The mixture A₄B₄C in a one-dimensional trap, with Gaussian forces

Four bosons A of mass 1, four bosons B of mass 1 and one particle C of mass 4 move in ℝ, each with p²/2m + ½mx² (ħ = ω = 1). A pair at distance r has V = 0.5 exp(−r²/2.25) for AA, V = 0.5 exp(−r²/2.25) for AB, V = −2 exp(−r²/2.25) for AC, V = −exp(−r²/2.25) for BB and V = 2 exp(−r²/2.25) for BC. E is the ground-state energy.

Bounds, including those on the pairs' levels, are rounded outwards (lower ones down, upper ones up). The gap and percentages come from the printed numbers.

The total mass is 4 + 4 + 4 = 12. Post's identity makes H − 1/2 a sum of pair terms ½wp² + ½kr² + V, with k = mm′/12 and w = (m + m′)²/(12mm′). Bazley's projection certifies their levels.
pair | number | k | w | √(wk) | first order | level ≥
AA | 6 | 1/12 | 1/3 | 0.16667 | 0.0833 + 0.3638 | 0.3690
AB | 16 | 1/12 | 1/3 | 0.16667 | 0.0833 + 0.3638 | 0.3690
AC | 4 | 1/3 | 25/48 | 0.41667 | 0.2083 − 1.6036 | −1.5112
BB | 6 | 1/12 | 1/3 | 0.16667 | 0.0833 − 0.7276 | −0.7404
BC | 4 | 1/3 | 25/48 | 0.41667 | 0.2083 + 1.6036 | 1.3458
So E ≥ 0.5 + 6 × 0.3690 + 16 × 0.3690 − 4 × 1.5112 − 6 × 0.7404 + 4 × 1.3458 = 3.5140.

The internal kinetic energy of A₄ and B₄ can be reshared, since any normalized mix of pᵢ − P/N, pⱼ − P′/N′ and two species' relative momentum is conjugate to r, with P and P′ their total momenta. A share s from N bosons of total mass M gives like pairs w = 4s/M, and n unlike pairs √w = Σ√(s(N − 1)²/Mn) + √((M + M′)²/12MM′n). A gives 0.18 (was 1/3) to AA, 0.18 (was 1/3) to AB and 0.64 (was 1/3) to AC; B gives 0.12 (was 1/3) to AB, 0.67 (was 1/3) to BB and 0.21 (was 1/3) to BC (0.41 s to optimize).
pair | w, rounded down | √(wk) | first order | level ≥
AA | 0.18 × 1 ≥ 0.18000 | 0.12247 | 0.0612 + 0.3889 | 0.3476
AB | [√(0.18 × 9/64) + √(0.12 × 9/64) + √(1/48)]² ≥ 0.18778 | 0.12509 | 0.0625 + 0.3872 | 0.3491
AC | [√(0.64 × 9/16) + √(1/12)]² ≥ 0.78974 | 0.51308 | 0.2565 − 1.5412 | −1.4077
BB | 0.67 × 1 ≥ 0.67000 | 0.23629 | 0.1181 − 0.6652 | −0.6459
BC | [√(0.21 × 9/16) + √(1/12)]² ≥ 0.39988 | 0.36509 | 0.1825 + 1.6402 | 1.3105
Now E ≥ 0.5 + 6 × 0.3476 + 16 × 0.3491 − 4 × 1.4077 − 6 × 0.6459 + 4 × 1.3105 = 3.9070.

From above take exp(−½Σar²), with a = 0.039 for AA, 0.012 for AB, 0.8 for AC, 0.34 for BB and 0.021 for BC. A pair has ⟨r²⟩ = (1/2)R and ⟨exp(−r²/2.25)⟩ = (1 + R/2.25)^(−1/2), where R is its resistance in a network of conductances a. Modes within A have stiffness 4 × 0.039 + 4 × 0.012 + 1 × 0.8 = 1.004 and within B have stiffness 4 × 0.012 + 4 × 0.34 + 1 × 0.021 = 1.429. Energies are rounded up.
pair | R | (1/4)a(1/m + 1/m′) | (1/4)kR | ⟨V⟩ | all such pairs
AA | 2/1.004 ≈ 1.99203 | 0.0195 | 0.0416 | 0.3642 | 2.5518
AB | (3/4)/1.004 + (3/4)/1.429 + 1/0.2739 ≈ 4.923 | 0.0060 | 0.1026 | 0.2801 | 6.2192
AC | (3/4)/1.004 + 1/3.258 ≈ 1.054 | 0.2500 | 0.0879 | −1.6504 | −5.2500
BB | 2/1.429 ≈ 1.400 | 0.1700 | 0.0292 | −0.7851 | −3.5154
BC | (3/4)/1.429 + 1/0.265132 ≈ 4.2965 | 0.0066 | 0.3581 | 1.1726 | 6.1492
With the centre of mass, E ≤ 6.6548.

So 3.9070 ≤ E ≤ 6.6548. The gap 2.7478 is 12% of the trial state's Σ|⟨V⟩| = 22.7, and resharing closed 13% of Post's. Gaussians of the unrounded widths overshoot the reshared levels by totals of 0.4847 for AA, 0.6902 for AB, 0.1301 for AC, 0.0581 for BB and 0.9739 for BC, leaving 0.4108 for the trial state's extra kinetic energy and rounding. Whether E is above the free 4.5 stays open.

Changing only AB gives:
V for AB | A's share to AB | Post | reshared | upper
−0.5 exp(−r²/2.25) | 0.39 | −7.389 | −7.175 | −4.174
0.25 exp(−r²/2.25) | 0.051 | 1.602 | 2.205 | 4.317
exp(−r²/2.25) | 0.35 | 5.339 | 5.557 | 10.790